5 bosons with Coulomb and linear forces in 3D

In the 3D continuum (ħ = 1), 5 bosons have H = Σ pᵢ²/2 + Σ (−1/rᵢⱼ + rᵢⱼ/10), with 10 pairs. Bound the lowest energy E at zero total momentum.

Final and intermediate bounds are rounded outwards (lower ones down, upper ones up), with their coefficients rounded in the safe direction. Gaps come from the printed numbers.

1. Hall and Post's identity. At zero total momentum Σ pᵢ² = Σ (pᵢ − pⱼ)²/5, so H is 2/5 of a sum over pairs of h = −∇² − 5/(2r) + r/4.

2. A Coulomb envelope. Positive powers of r are convex in 1/r, so they lie above their tangents, and −∇² − g/r ≥ −g²/(2ℓ + 2)² at angular momentum ℓ.
Touching at r = 0.8, h ≥ −∇² + 0.4 − 2.66/r ≥ 0.4 − 2.66²/4 = −1.3689.
So E ≥ 4(−1.3689) ≥ −5.476.

3. Local energies. If φu > 0 and Q = r(h − ε)(φu)/φ ≥ 0, then h ≥ ε at that angular momentum, by Barta's inequality. The polynomial u is the series solution of Q = 0, cut off and rounded down.
ε = −1.303, φ = exp(−1.6r): Q = −ru″ − (2 − 3.2r)u′ + (0.7 − 1.257r + 0.25r²)u.
Then u = 1 + 0.35r gives Q ≥ 0.108r − 0.190r² + 0.0875r³ ≥ 0, as 0.190² ≤ 4·0.108·0.0875.
ε = −1.284, φ = exp(−1.8r): Q = −ru″ − (2 − 3.6r)u′ + (1.1 − 1.956r + 0.25r²)u.
Then u = 1 + 0.55r + 0.1048r² gives Q ≥ 0.0002r + 0.04404r² − 0.067489r³ + 0.0262r⁴ ≥ 0, as 0.067489² ≤ 4·0.04404·0.0262.
The first polynomial gives E ≥ 4(−1.303) = −5.212, and the last E ≥ 4(−1.284) = −5.136.

4. A trial state. With all 5 in exp(−r²/2), the relative motion has the oscillator energy 6, half of it kinetic, and Σ⟨1/rᵢⱼ⟩ = 10·√(2/π) ≥ 7.9788 and Σ⟨rᵢⱼ⟩ = 10·2√(2/π) ≤ 15.958.

5. The upper bound. Stretching that state by t gives ⟨H⟩ ≤ 3/t² − 7.9788/t + 1.5958t. At t = 0.69, E ≤ −4.161.

Result: −5.136 ≤ E ≤ −4.161. Relative to the trial state's kinetic energy, 3/0.69² ≈ 6.30, the gaps are 20.9% (Coulomb envelope), 16.7% (first polynomial) and 15.5% (last polynomial). The pair's numerical solution, which guided each ε, would give −5.111 (uncertified).

Second case. 5 bosons have H = Σ pᵢ²/2 + Σ (−1/rᵢⱼ + rᵢⱼ/4), with 10 pairs.

1. Hall and Post's identity. At zero total momentum Σ pᵢ² = Σ (pᵢ − pⱼ)²/5, so H is 2/5 of a sum over pairs of h = −∇² − 5/(2r) + 5r/8.

2. A Coulomb envelope.
Touching at r = 0.7, h ≥ −∇² + 0.875 − 2.80625/r ≥ 0.875 − 2.80625²/4 ≥ −1.0938.
So E ≥ 4(−1.0938) ≥ −4.376.

3. Local energies.
ε = −0.95, φ = exp(−1.8r): Q = −ru″ − (2 − 3.6r)u′ + (1.1 − 2.29r + 0.625r²)u.
Then u = 1 + 0.55r gives Q ≥ 0.295r − 0.635r² + 0.343r³ ≥ 0, as 0.635² ≤ 4·0.295·0.343.
ε = −0.913, φ = exp(−2.1r): Q = −ru″ − (2 − 4.2r)u′ + (1.7 − 3.497r + 0.625r²)u.
Then u = 1 + 0.85r + 0.253r² gives Q ≥ 0.2078r² − 0.3535r³ + 0.1581r⁴ ≥ 0, as 0.3535² ≤ 4·0.2078·0.1581.
ε = −0.900, φ = exp(−2.3r): Q = −ru″ − (2 − 4.6r)u′ + (2.1 − 4.39r + 0.625r²)u.
Then u = 1 + 1.05r + 0.4408r² + 0.08304r³ gives Q ≥ 0.0002r + 0.00006r² + 0.041474r³ − 0.089046r⁴ + 0.0519r⁵ ≥ 0, as 0.089046² ≤ 4·0.041474·0.0519.
The first polynomial gives E ≥ 4(−0.95) = −3.8, and the last E ≥ 4(−0.900) = −3.6.

4. A trial state. As in the last case.

5. The upper bound. Stretching that state by t gives ⟨H⟩ ≤ 3/t² − 7.9788/t + 3.9895t. At t = 0.63, E ≤ −2.592.

Result: −3.6 ≤ E ≤ −2.592. Relative to the trial state's kinetic energy, 3/0.63² ≈ 7.56, the gaps are 23.6% (Coulomb envelope), 16.0% (first polynomial) and 13.3% (last polynomial). The pair's numerical solution would give −3.557 (uncertified).

Third case. 5 bosons have H = Σ pᵢ²/2 + Σ (−1/rᵢⱼ + rᵢⱼ), with 10 pairs.

1. Hall and Post's identity. At zero total momentum Σ pᵢ² = Σ (pᵢ − pⱼ)²/5, so H is 2/5 of a sum over pairs of h = −∇² − 5/(2r) + 5r/2.

2. A Coulomb envelope.
Touching at r = 0.6, h ≥ −∇² + 3 − 3.4/r ≥ 3 − 3.4²/4 = 0.11.
So E ≥ 4·0.11 = 0.44.

3. Local energies.
ε = 0.44, φ = exp(−2.2r): Q = −ru″ − (2 − 4.4r)u′ + (1.9 − 5.28r + 2.5r²)u.
Then u = 1 + 0.95r gives Q ≥ 0.705r − 2.52r² + 2.37r³ ≥ 0, as 2.52² ≤ 4·0.705·2.37.
ε = 0.65, φ = exp(−2.8r): Q = −ru″ − (2 − 5.6r)u′ + (3.1 − 8.49r + 2.5r²)u.
Then u = 1 + 1.55r + 0.832r² gives Q ≥ 0.003r + 1.238r² − 3.189r³ + 2.08r⁴ ≥ 0, as 3.189² ≤ 4·1.238·2.08.
ε = 0.70, φ = exp(−3.2r): Q = −ru″ − (2 − 6.4r)u′ + (3.9 − 10.94r + 2.5r²)u.
Then u = 1 + 1.95r + 1.524r² + 0.5514r³ gives Q ≥ 0.001r + 0.001r² + 0.93978r³ − 2.2224r⁴ + 1.3785r⁵ ≥ 0, as 2.2224² ≤ 4·0.93978·1.3785.
ε = 0.724, φ = exp(−3.6r): Q = −ru″ − (2 − 7.2r)u′ + (4.7 − 13.684r + 2.5r²)u.
Then u = 1 + 2.35r + 2.380r² + 1.316r³ + 0.3958r⁴ gives Q ≥ 0.001r + 0.0086r² + 0.00188r³ + 1.2011r⁴ − 2.1262r⁵ + 0.9895r⁶ ≥ 0, as 2.1262² ≤ 4·1.2011·0.9895.
The first polynomial gives E ≥ 4·0.44 = 1.76, and the last E ≥ 4·0.724 ≥ 2.89.

4. A trial state. As in the last case.

5. The upper bound. Stretching that state by t gives ⟨H⟩ ≤ 3/t² − 7.9788/t + 15.958t. At t = 0.5, E ≤ 4.03.

Result: 2.89 ≤ E ≤ 4.03. Relative to the trial state's kinetic energy, 3/0.5² = 12.0, the gaps are 29.9% (Coulomb envelope), 18.9% (first polynomial) and 9.5% (last polynomial). The pair's numerical solution would give 2.99 (uncertified).